Frustrating spins 1/2 and 3/2 on a 10-site fragment of the face-centred cubic lattice

Sites 1…5, 7, 8 have spin s = 1/2; sites 6, 9, 10 have spin s = 3/2. H = Σ J Sᵢ·Sⱼ over 13 bonds:
J = 1 on 3–6, 6–7, 7–9, 7–10, 8–9, 8–10
J = −1 on 1–3, 1–4, 2–3, 2–5, 3–4, 3–5
J = x on 7–8
As x rises from 0, bound the first point x* at which the ground state's total spin changes.

Bounds are rounded outwards (lower ones down, upper ones up), and the intercepts and slopes of the states' lines are rounded up. Percentages come from the printed bounds.

Write H = A + xB. For x ≤ 0, Lieb–Mattis applies to the sublattices {1…5,7,8} and {6,9,10}, of spins 7×1/2 = 7/2 and 3×3/2 = 9/2, so S = 1. Let E be the lowest energy with S = 1, and F that of the other 8 sectors. Certified diagonalization (<0.1 s) gives, at x = 0:
S | multiplets | energy ≥ | slope ⟨B⟩ ≤
0 | 104 | −6.533 | 0.228
1 | 270 | −7.302 | 0.235
2 | 334 | −7.230 | 0.234
3 | 294 | −7.108 | 0.233
4 | 198 | −6.909 | 0.231
The 4 sectors left out have energy ≥ −6.555.

Split B into solvable pieces:
  S₇·S₈ ≥ −(1/2)×(1/2 + 1) = −0.75
So B ≥ −0.75. By Weyl, F ≥ −7.23 − 0.75x while E's state at x = 0 gives E ≤ −7.301 + 0.235x, so x* ≥ 0.071/0.985 ≥ 0.0720.

E and F are concave, so they lie above their chords and below their states' lines ⟨A⟩ + x⟨B⟩. The spin holds while one of E's lines is under F's chords, and has changed once one of F's lines is under E's chords. A coarse scan first finds the spin changed at x = 5, so start there.
x = 5: E ≥ −6.712 with line −4.995 − 0.343x, and F ≥ −6.769 (S = 3) with line −4.248 − 0.503x.
  −7.301 + 0.235x minus F's chord is −0.071 at 0 and 0.643 at 5, so x* ≥ 5×0.071/0.714 ≥ 0.49.
  −4.248 − 0.503x minus E's chord is 3.054 at 0 and −0.051 at 5, so x* ≤ 5×3.054/3.105 ≤ 4.92.
x = 3: E ≥ −6.665 with line −7.149 + 0.162x, and F ≥ −6.603 (S = 2) with line −7.054 + 0.151x.
  [0, 3] is safe: at worst, where two of E's lines meet at 0.152/0.073, −6.811 < −6.795.
  −7.149 + 0.162x minus F's chord is −0.06 at 3 and 0.43 at 5, so x* ≥ 3 + 2×0.06/0.49 ≥ 3.24.
  −4.248 − 0.503x minus E's chord is 0.908 at 3 and −0.051 at 5, so x* ≤ 3 + 2×0.908/0.959 ≤ 4.90.
x = 4: E ≥ −6.562 with line −6.628 + 0.017x, and F ≥ −6.523 (S = 2) with line −6.407 − 0.028x.
  [3, 4] is safe: at worst, where two of E's lines meet at 0.521/0.145, −6.566 < −6.556.
  −6.628 + 0.017x minus F's chord is −0.037 at 4 and 0.226 at 5, so x* ≥ 4 + 1×0.037/0.263 ≥ 4.14.
  −4.248 − 0.503x minus E's chord is 0.302 at 4 and −0.051 at 5, so x* ≤ 4 + 1×0.302/0.353 ≤ 4.86.
x = 4.5: E ≥ −6.59 with line −5.948 − 0.142x, and F ≥ −6.584 (S = 2) with line −5.566 − 0.225x.
  −6.628 + 0.017x minus F's chord is −0.037 at 4 and 0.0325 at 4.5, so x* ≥ 4 + 0.5×0.037/0.0695 ≥ 4.26.
  −4.248 − 0.503x minus E's chord is 0.0785 at 4.5 and −0.051 at 5, so x* ≤ 4.5 + 0.5×0.0785/0.1295 ≤ 4.81.
x = 4.4: E ≥ −6.5775 with line −6.1141 − 0.1052x, and F ≥ −6.5632 (S = 2) with line −5.7664 − 0.181x.
  [4, 4.4] is safe: at worst, where two of E's lines meet at 0.5139/0.1222, −6.556 < −6.544.
  [4.4, 4.5] is safe: at worst, at 4.5, −6.587 < −6.584.
  −6.1141 − 0.1052x minus F's chord is −0.0035 at 4.5 and 0.1289 at 5, so x* ≥ 4.5 + 0.5×0.0035/0.1324 ≥ 4.51.
x = 4.7: E ≥ −6.6263 with line −5.5822 − 0.2221x, and F ≥ −6.638 (S = 2) with line −5.1407 − 0.3185x.
  −5.948 − 0.142x minus F's chord is −0.003 at 4.5 and 0.0226 at 4.7, so x* ≥ 4.5 + 0.2×0.003/0.0256 ≥ 4.523.
  −5.1407 − 0.3185x minus E's chord is 0.01605 at 4.5 and −0.01135 at 4.7, so x* ≤ 4.5 + 0.2×0.01605/0.0274 ≤ 4.618.
x = 4.55: E ≥ −6.5975 with line −5.8608 − 0.1618x, and F ≥ −6.5954 (S = 2) with line −5.4625 − 0.2489x.
  [4.5, 4.55] is safe: at worst, at 4.55, −6.5969 < −6.5954.
  −5.8608 − 0.1618x minus F's chord is −0.00159 at 4.55 and 0.01674 at 4.7, so x* ≥ 4.55 + 0.15×0.00159/0.01833 ≥ 4.563.
  −5.4625 − 0.2489x minus E's chord is 0.002505 at 4.55 and −0.00603 at 4.7, so x* ≤ 4.55 + 0.15×0.002505/0.008535 ≤ 4.595.

So 4.563 ≤ x* ≤ 4.595. The width is 0.70% of the lower end, and Weyl's bound reached 1.6% of that end. Classical spins start to cant near 3.00. Further diagonalization finds a ground state with S = 2 at x = 4.61; S = 3 at x = 5; S = 4 at x = 10.